Ground state of 19 particles with the Riesz repulsion 1/r² on a prolate spheroid

19 identical classical particles lie on the spheroid ρ² + (z/3)² = 1 (ρ is the distance from the z axis). Each of the 171 pairs adds v = 1/r², with r the straight-line distance. Enclose the lowest energy E₀ over all configurations.

Bounds are rounded outwards (lower ones down, upper ones up) after allowing for numerical error, which can move even a round value. Gaps come from the printed bounds, and shares of the gap are rounded so that they add up.

The tangent in r² at r = 4.36 gives v ≥ 0.1052 − 0.0027673r² (rounded outwards). All points lie in a ball of squared radius 9, so Σ_pairs r² ≤ 3249, and E₀ ≥ 8.9. A regular 19-gon at ρ = 1 has the distances 0.329, 0.649, 0.952, 1.228, 1.471, 1.674, 1.832, 1.939, 1.993. Unrounded, they give v = 9.228, 2.371, 1.104, 0.6627, 0.4619, 0.3567, 0.2981, 0.2660, 0.2517, so E₀ ≤ 286.

The best of 600 numerical descents (point group C2), with its particles grouped by place on the meridian, and with distances and energies from the unrounded positions:
particles | ρ | z | azimuths φ (°) | nearest r | Σv within
1 | 0.046 | 2.997 | 225 | 1.02 | 0
3 | 0.66 to 0.74 | 2 to 2.25 | 0 129 249 | 1.02 to 1.18 | 2.035
3 | 0.9 to 0.94 | 1.06 to 1.3 | 60 178 325 | 1.25 to 1.31 | 1.247
2 | 0.99 | 0.32 to 0.47 | 115 246 | 1.27 to 1.3 | 0.305
1 | 1 | 0 | 33 | 1.34 | 0
2 | 0.99 | −0.47 to −0.32 | 181 312 | 1.27 to 1.3 | 0.305
3 | 0.9 to 0.94 | −1.3 to −1.06 | 7 102 249 | 1.25 to 1.31 | 1.247
3 | 0.66 to 0.74 | −2.25 to −2 | 67 178 298 | 1.02 to 1.18 | 2.035
1 | 0.046 | −2.997 | 202 | 1.02 | 0
Pairs between rows add 40.291. The total, verified and rounded up, gives E₀ ≤ 47.47.

Let K(x, x′) = Σ_m K_m(s, s′) cos m(φ − φ′), s being the place on the meridian. If each K_m is a positive semidefinite form in a few functions of s, then Σ_ij K, with i = j included, is a sum of squares. Subtracting it and sharing the one-body terms among the pairs gives E₀ ≥ 171 min [v − 2K(x, x′) + W(x) + W(x′)] with W = −K(x, x)/18. With functions adapted to the trial configuration above, a semidefinite program picks K at sampled positions, and the minimum is then bounded rigorously on small cells that cover all positions. Its dual, the relaxed optimum, is a pair distribution that no configuration need have. The table gives its (uncertified) particle count and mean z in zones cut midway between the rows above. Gaps are relative to 19a|v′(a)| = 24.3, with a = 1.25 the median nearest distance.
functions for m = 0, 1, … | relaxed optimum | lower bound | gap | seconds
6 3 | 2.56 at 2.99, 2.47 at 1.8, 0.13 at 1.34, 4.34 at 0.66, 0.01 at −0.01, 4.29 at −0.66, 0.41 at −1.48, 2.23 at −1.82, 2.56 at −2.99 | 38.03 | 39% | 4.9
8 5 2 | 1.74 at 2.97, 2.5 at 1.82, 2.25 at 1.5, 2.32 at 0.37, 1.38 at 0.01, 2.3 at −0.37, 2.73 at −1.52, 2.04 at −1.86, 1.74 at −2.97 | 43.70 | 16% | 4.9
10 8 6 3 1 | 1.35 at 2.99, 3.59 at 1.95, 1.73 at 0.99, 2.83 at 0.48, 0.02 at ≈0, 2.8 at −0.48, 1.75 at −0.99, 3.58 at −1.95, 1.35 at −2.99 | 46.78 | 2.8% | 6.7
13 12 10 8 5 3 | 1 at 3, 2.99 at 2.15, 3.05 at 1.16, 1.68 at 0.44, 1.59 at ≈0, 1.67 at −0.44, 3.03 at −1.16, 3 at −2.15, 0.99 at −3 | 47.30 | 0.70% | 13
13 12 12 12 11 8 6 3 | 1 at 3, 2.98 at 2.15, 2.97 at 1.18, 1.91 at 0.44, 1.26 at ≈0, 1.9 at −0.43, 3 at −1.17, 2.98 at −2.15, 1 at −3 | 47.31 | 0.66% | 29

Of the best kernel's gap of 0.16 (with shares from unrounded values), 21% is the trial's Σ_ij K, led by m = 2 (10%) and m = 1 (6%). Passing from sampled positions to whole cells loses 41%, and the rest is pairs above the minimum.

The number n of particles with |z| < 3 cos(15π/32) ≈ 0.294 is 1 in the trial and 2.03 in the best kernel's relaxed optimum. Adding up the table's zones by their means would give 1.26, but the cut runs through a zone. Once n is fixed, pairs with two, one or no particles there can have separate minima. For n = 1 a new kernel gives 18 × 0.27655 + 153 × 0.27664 ≥ 47.30. One more kernel is made for n = 0 and one for n = 2 to 19 together (43 s in all), and each n takes the best bound from any kernel, the earlier ones included:
n | E, at least
0 to 10 | 47.31
11 to 13 | 47.32
14 to 15 | 47.33
16 to 17 | 47.34
18 | 47.35
19 | 47.36
No value of n is ruled out. In all, 47.31 ≤ E₀ ≤ 47.47, a gap of 0.66% against the tangent's 159%.